A one-dimensional cluster A₂BC with contact forces

The real line holds two bosons A of mass 4, one particle B of mass 4 and one particle C of mass 5. H = Σpᵢ²/2mᵢ + Σgᵢⱼδ(xᵢ − xⱼ) over six pairs (ħ = 1), where g(AA) = 1, g(AB) = −4, g(AC) = −1 and g(BC) = −3. Is A₂BC stable, and where is the bottom E of its spectrum?

Decimal bounds, including those on the margin of stability, are rounded outwards (lower ones down, upper ones up). Percentages come from the printed bounds.

A pair of reduced mass μ has the cusp exp(−κ|x|), with κ = −μg: κ(AA) = −1 × 2 = −2, κ(AB) = 4 × 2 = 8, κ(AC) = 1 × 20/9 = 20/9 and κ(BC) = 3 × 20/9 = 20/3. So AB is bound at −½ × 8 × 4 = −16, AC is bound at −½ × 20/9 × 1 = −10/9 and BC is bound at −½ × 20/3 × 3 = −10.

Hall–Post: the internal kinetic energy is the sum of the pairs' relative ones with weights (mᵢ + mⱼ)/17, and each weight divides that pair's energy. Dropping the AA repulsion leaves E ≥ −2 × 16/(8/17) − 2 × (10/9)/(9/17) − 10/(9/17) = −7378/81 ≥ −91.0865.

Barta: E is at least the least Hψ/ψ of any positive ψ. The product ψ of the six cusps cancels every δ, and decays in each gap at the rate a = Σκ of the pairs spanning it. With vᵢ = −∂ᵢ ln ψ/mᵢ, the six orderings up to reflection have
ordering | a | v | Hψ/ψ = −Σ½mv² | probability
AABC | 74/9, 184/9, 100/9 | −37/18, −55/18, 7/3, 20/9 | −1369/162 − 3025/162 − 98/9 − 1000/81 = −4079/81 | 0.1698
AACB | 74/9, 184/9, 68/3 | −37/18, −55/18, −4/9, 17/3 | −1369/162 − 3025/162 − 40/81 − 578/9 = −7439/81 | 0.0832
ABAC | 74/9, 134/9, 100/9 | −37/18, −5/3, 17/18, 20/9 | −1369/162 − 50/9 − 289/162 − 1000/81 = −2279/81 | 0.2331
ABCA | 74/9, 134/9, 74/9 | −37/18, −5/3, 4/3, 37/18 | −1369/162 − 50/9 − 40/9 − 1369/162 = −2179/81 | 0.3150
ACAB | 74/9, 134/9, 68/3 | −37/18, −4/3, −35/18, 17/3 | −1369/162 − 40/9 − 1225/162 − 578/9 = −6859/81 | 0.1143
BAAC | 68/3, 134/9, 100/9 | −17/3, 35/18, 17/18, 20/9 | −578/9 − 1225/162 − 289/162 − 1000/81 = −6959/81 | 0.0846
The least value, in AACB, proves E ≥ −7439/81 ≥ −91.8396. The probabilities go as 1/Πa, and averaging with their unrounded values gives E ≤ −48.1688.

The v need not be a gradient. Squaring ∂ᵢ + mᵢvᵢ proves E ≥ −max Σ½mv² whenever the separation speeds of two neighbours, before and after their exchange, add up to at least −2g: −2 for AA, 8 for AB, 2 for AC and 6 for BC. The optimum rounds to this, with v reversed and negated in mirror images.
ordering | v | Σ½mv²
AABC | −2.08, −3.08, 1.58, 2.88 | 53.3544
AACB | −1.42, −2.42, −0.38, 4.32 | 53.4314
ABAC | −3.52, −1.55, 1.79, 2.64 | 53.418
ABCA | −3.66, −1.31, 1.69, 2.84 | 53.49485
ACAB | −1.9, −1.13, −1.17, 4.48 | 53.29085
BAAC | −4.44, 1.59, 0.59, 1.82 | 53.4606
In ABCA, for instance, AB has 2.35 + 5.65 = 8 with BACA, BC has 3 + 3 = 6 with ACBA and CA has 1.15 + 0.85 = 2 with ABAC. Hence E ≥ −53.49485.

For an upper bound, let the rate in a gap depend freely on the two groups that it separates: a = 10.5 for A–ABC, 19.9 for B–A₂C, 12.4 for C–A₂B, 20.2 for A₂–BC and 16.7 for AB–AC.
ordering | probability | v | Σ½mv² | contacts Σga
AABC | 0.1769 | −2.625, −2.425, 1.95, 2.48 | 48.52 | 10.5 − 80.8 − 37.2 = −107.5
AACB | 0.1102 | −2.625, −2.425, 0.06, 4.975 | 75.05 | 10.5 − 20.2 − 59.7 = −69.4
ABAC | 0.2140 | −2.625, −1.55, 1.075, 2.48 | 36.27 | −42 − 66.8 − 12.4 = −121.2
ABCA | 0.2527 | −2.625, −1.55, 1.24, 2.625 | 36.21 | −42 − 50.1 − 10.5 = −102.6
ACAB | 0.1333 | −2.625, −1.24, −0.8, 4.975 | 68.41 | −10.5 − 16.7 − 79.6 = −106.8
BAAC | 0.1129 | −4.975, 0.8, 1.075, 2.48 | 68.47 | −79.6 + 16.7 − 12.4 = −75.3
The unrounded entries give E ≤ −50.6467, and sums of 3, 8 and 24 such functions, with identical particles told apart and then symmetrized, give −51.1611, −51.3815 and −51.5446 (1.4 s).

Against E ≤ −51.5446, relative gaps are 77% for Hall–Post, 78% for Barta and 3.6% for the unrounded v, whose bound is −53.4094 (20 ms). Dropping the AA repulsion lowers that to −57.917. Uncertified, the optimum's multipliers (and the trial state) give probability 0.204 (0.233) to ABCA, 0.175 (0.203) to ABAC and 0.172 (0.177) to AABC, the trial state's three likeliest orderings, while ⟨δ⟩ is 3.84 (4.60) for AA, 9.02 (8.67) for AB, 5.78 (6.15) for AC and 8.99 (8.70) for BC.

The same bound on the fragments gives thresholds of at least −32.8303 for A + ABC, at least −30.7802 for C + A₂B, −154/9 for AB + AC, −10 for A₂ + BC and at least −1.9060 for B + A₂C. So A₂BC is stable, by at least 18.7143, or about 36% of |E|.